Ising sawtooth chain, with J₁, J₂, J₃, J₄ and h

Each cell of an infinite sawtooth chain has spins a and b, each ±1. A prime marks a spin of the previous cell, and a double prime one of the cell before that. The energy is the sum over cells of w = J₁aa′ + J₂(ab + ab′) + J₃aa″ + J₄bb″ − h(a + b). Bound the least energy per cell, E₀, over all sequences, for (J₁, J₂, J₃, J₄, h) = (−1, 2, 2, −3, 6), (−1, −1, 2, 1, 1) and (4, −1, 1, 1, 5).

Write a cell (a, b) as U = ++, X = +−, Y = −+ or D = −−. A sequence is a walk v → v′ on 16 states, the last two cells, and w(x) is the cost of appending x. For any function u, u(v′) − u(v) telescopes, so E₀ ≥ min [w + u(v′) − u(v)] over all steps. Any cycle's mean cost is an upper bound, and the best u reaches the minimum mean cycle.

For (−1, 2, 2, −3, 6), no step is cheaper than appending U to YX, so E₀ ≥ −1 − 2 − 3 − 12 = −18. Howard's policy iteration chooses one step p from each state, at first the cheapest. It keeps the best cycle, reroutes the states that miss it, and solves u(v) = w − (cycle mean) + u(v′) along p. The next round takes the steps of least w + u(v′). The table gives each round's p, after rerouting, and its u.

v | w(U) | w(X) | w(Y) | w(D) | p₁ | u₁ | p₂ | u₂
UU | −10 | 4 | −8 | 14 | U | 0 | Y | 0
UX | −14 | 0 | −4 | 18 | U | 2 | U | 3
UY | −8 | 6 | −10 | 12 | Y | −6 | Y | −3
UD | −12 | 2 | −6 | 16 | U | 0 | U | 2
XU | −4 | −2 | −2 | 8 | U | 6 | Y | 6
XX | −8 | −6 | 2 | 12 | U | 8 | U | 9
XY | −2 | 0 | −4 | 6 | Y | 0 | Y | 3
XD | −6 | −4 | 0 | 10 | U | 6 | U | 8
YU | −14 | 0 | −4 | 18 | U | −4 | U | −3
YX | −18 | −4 | 0 | 22 | U | −2 | U | −1
YY | −12 | 2 | −6 | 16 | U | −6 | U | −4
YD | −16 | −2 | −2 | 20 | U | −4 | U | −2
DU | −8 | −6 | 2 | 12 | U | 2 | U | 3
DX | −12 | −10 | 6 | 16 | U | 4 | U | 5
DY | −6 | −4 | 0 | 10 | U | 0 | U | 2
DD | −10 | −8 | 4 | 14 | U | 2 | U | 4

Gaps are relative to the full range of the energy per cell, from the minimum to the maximum mean cycle, 25.
Round 1: repeating (U) gives E₀ ≤ −10. A worst step, UU → UY, gives E₀ ≥ −8 − 6 = −14, a gap of 16%.
Round 2: repeating (YYUU) gives E₀ ≤ −11. Take u = u₂. Then no excess Δ = w + u(v′) − u(v) + 11 is negative:

v | u | Δ(U) | Δ(X) | Δ(Y) | Δ(D)
UU | 0 | 1 | 18 | 0 | 27
UX | 3 | 0 | 17 | 7 | 34
UY | −3 | 3 | 19 | 0 | 24
UD | 2 | 0 | 16 | 5 | 29
XU | 6 | 1 | 6 | 0 | 15
XX | 9 | 0 | 5 | 7 | 22
XY | 3 | 3 | 7 | 0 | 12
XD | 8 | 0 | 4 | 5 | 17
YU | −3 | 0 | 17 | 7 | 34
YX | −1 | 0 | 17 | 15 | 42
YY | −4 | 0 | 16 | 5 | 29
YD | −2 | 0 | 16 | 13 | 37
DU | 3 | 0 | 5 | 7 | 22
DX | 5 | 0 | 5 | 15 | 30
DY | 2 | 0 | 4 | 5 | 17
DD | 4 | 0 | 4 | 13 | 25

Δ vanishes along YY → YU → UU → UY → YY, which repeats (UUYY), so E₀ = J₄ − J₃ − h = −11. No other cycle ties. A cheapest fault, …(UUYY) UUUYY (UUYY)…, pays 1 on UU → UU. Now vary h ≥ 0 alone. As E₀ is concave, certificates at the crossings and limits (not shown) prove the whole table.

a ground state | E₀ | range
(X) | −6 | 0 ≤ h ≤ 1
(UUYY) | −5 − h | 1 ≤ h ≤ 7
(U) | 2 − 2h | h ≥ 7

For (−1, −1, 2, 1, 1), no step is cheaper than appending U to DU, so E₀ ≥ −1 − 2 − 2 − 1 − 2 = −8.

v | w(U) | w(X) | w(Y) | w(D) | p₁ | u₁ | p₂ | u₂ | p₃ | u₃
UU | −2 | 0 | 2 | 0 | U | 0 | X | 4 | X | 4
UX | 0 | 2 | 0 | −2 | D | −10 | D | 0 | D | 0
UY | 0 | 2 | 0 | −2 | D | −6 | D | 6 | U | 4
UD | 2 | 4 | −2 | −4 | D | −10 | D | 2 | Y | 0
XU | −4 | 2 | 0 | 2 | U | −2 | X | 6 | U | 4
XX | −2 | 4 | −2 | 0 | U | −2 | D | 2 | D | 2
XY | −2 | 4 | −2 | 0 | U | −4 | Y | 2 | Y | 2
XD | 0 | 6 | −4 | −2 | Y | −10 | Y | −2 | Y | −2
YU | −6 | −4 | 6 | 4 | U | −4 | X | 0 | X | 0
YX | −4 | −2 | 4 | 2 | U | −4 | D | 4 | D | 4
YY | −4 | −2 | 4 | 2 | U | −6 | U | 0 | U | 0
YD | −2 | 0 | 2 | 0 | U | −6 | U | 4 | U | 2
DU | −8 | −2 | 4 | 6 | U | −6 | X | 2 | U | 0
DX | −6 | 0 | 2 | 4 | U | −6 | U | 4 | U | 2
DY | −6 | 0 | 2 | 4 | U | −8 | U | −2 | U | −2
DD | −4 | 2 | 0 | 2 | U | −8 | U | 2 | U | 0

Gaps are relative to the full range, 9.
Round 1: repeating (U) gives E₀ ≤ −2. A worst step, UU → UX, gives E₀ ≥ −10, a gap of 89%.
Round 2: repeating (DYUX) gives E₀ ≤ −4. A worst step, UY → YU, gives E₀ ≥ −6, a gap of 22%.
Round 3: repeating (DYUX) gives E₀ ≤ −4. Take u = u₃. Then no excess Δ = w + u(v′) − u(v) + 4 is negative:

v | u | Δ(U) | Δ(X) | Δ(Y) | Δ(D)
UU | 4 | 2 | 0 | 6 | 0
UX | 0 | 8 | 8 | 6 | 0
UY | 4 | 0 | 6 | 0 | 0
UD | 0 | 6 | 10 | 0 | 0
XU | 4 | 0 | 2 | 4 | 2
XX | 2 | 4 | 8 | 2 | 0
XY | 2 | 0 | 10 | 0 | 4
XD | −2 | 6 | 14 | 0 | 4
YU | 0 | 2 | 0 | 14 | 8
YX | 4 | 0 | 0 | 6 | 0
YY | 0 | 0 | 6 | 8 | 8
YD | 2 | 0 | 4 | 2 | 2
DU | 0 | 0 | 2 | 12 | 10
DX | 2 | 0 | 4 | 6 | 4
DY | −2 | 0 | 10 | 8 | 12
DD | 0 | 0 | 8 | 2 | 6

Δ vanishes along DD → DU → UU → UD → DD, which repeats (UUDD), so E₀ = J₂ − J₃ − J₄ = −4. The only other such cycle, (UXDY), shares no state with it, so there is no residual entropy. Now vary J₂ alone.

a ground state | E₀ | range
(U) | 2J₂ | J₂ ≤ −3
(UUDD) | J₂ − 3 | −3 ≤ J₂ ≤ 0
(UYDX) | −3 − J₂ | 0 ≤ J₂ ≤ 3
(UYYXX) | (−12 − 6J₂)/5 | 3 ≤ J₂ ≤ 11/2
(X) | 2 − 2J₂ | J₂ ≥ 11/2

For (4, −1, 1, 1, 5), no step is cheaper than appending U to DY, so E₀ ≥ −4 − 2 − 1 − 1 − 10 = −18.

v | w(U) | w(X) | w(Y) | w(D) | p₁ | u₁ | p₂ | u₂ | p₃ | u₃
UU | −6 | 4 | −2 | 4 | U | 0 | Y | 5 | Y | 0
UX | −4 | 6 | −4 | 2 | U | 0 | Y | 1 | Y | −4
UY | −14 | −4 | 6 | 12 | U | −10 | U | 0 | U | −6
UD | −12 | −2 | 4 | 10 | U | −10 | U | 0 | U | −6
XU | −8 | 6 | −4 | 6 | U | −2 | Y | 3 | Y | −2
XX | −6 | 8 | −6 | 4 | U | −2 | Y | −1 | Y | −6
XY | −16 | −2 | 4 | 14 | U | −12 | U | −2 | U | −8
XD | −14 | 0 | 2 | 12 | U | −12 | U | −2 | U | −8
YU | −8 | 2 | 0 | 6 | U | −2 | Y | 7 | U | 0
YX | −6 | 4 | −2 | 4 | U | −2 | Y | 3 | Y | −2
YY | −16 | −6 | 8 | 14 | U | −12 | U | −2 | U | −8
YD | −14 | −4 | 6 | 12 | U | −12 | U | −2 | U | −8
DU | −10 | 4 | −2 | 8 | U | −4 | Y | 5 | U | −2
DX | −8 | 6 | −4 | 6 | U | −4 | Y | 1 | Y | −4
DY | −18 | −4 | 6 | 16 | U | −14 | U | −4 | U | −10
DD | −16 | −2 | 4 | 14 | U | −14 | U | −4 | U | −10

Gaps are relative to the full range, 22.
Round 1: repeating (U) gives E₀ ≤ −6. A worst step, UX → XY, gives E₀ ≥ −4 − 12 = −16, a gap of 45%.
Round 2: repeating (UY) gives E₀ ≤ −7. A worst step, YU → UU, gives E₀ ≥ −8 + 5 − 7 = −10, a gap of 14%.
Round 3: repeating (YUU) gives E₀ ≤ −8. Take u = u₃. Then no excess Δ = w + u(v′) − u(v) + 8 is negative:

v | u | Δ(U) | Δ(X) | Δ(Y) | Δ(D)
UU | 0 | 2 | 8 | 0 | 6
UX | −4 | 6 | 12 | 0 | 6
UY | −6 | 0 | 8 | 12 | 18
UD | −6 | 0 | 8 | 8 | 14
XU | −2 | 2 | 12 | 0 | 10
XX | −6 | 6 | 16 | 0 | 10
XY | −8 | 0 | 12 | 12 | 22
XD | −8 | 0 | 12 | 8 | 18
YU | 0 | 0 | 6 | 2 | 8
YX | −2 | 2 | 8 | 0 | 6
YY | −8 | 0 | 8 | 16 | 22
YD | −8 | 0 | 8 | 12 | 18
DU | −2 | 0 | 10 | 2 | 12
DX | −4 | 2 | 12 | 0 | 10
DY | −10 | 0 | 12 | 16 | 26
DD | −10 | 0 | 12 | 12 | 22

Δ vanishes along UY → YU → UU → UY, which repeats (UUY), so E₀ = (2J₂ + 3J₄ − J₁ − J₃ − 4h)/3 = −8. No other cycle ties. A cheapest fault, …(UUY) UY (UUY)…, pays 2 on YU → UY. Now vary J₂ alone.

a ground state | E₀ | range
(U) | 2J₂ − 4 | J₂ ≤ −5/2
(UUY) | (2J₂ − 22)/3 | −5/2 ≤ J₂ ≤ 1/2
(UY) | −7 | 1/2 ≤ J₂ ≤ 5/2
(UYX) | (−16 − 2J₂)/3 | 5/2 ≤ J₂ ≤ 11/2
(UYYXX) | (−12 − 6J₂)/5 | 11/2 ≤ J₂ ≤ 21/2
(X) | 6 − 2J₂ | J₂ ≥ 21/2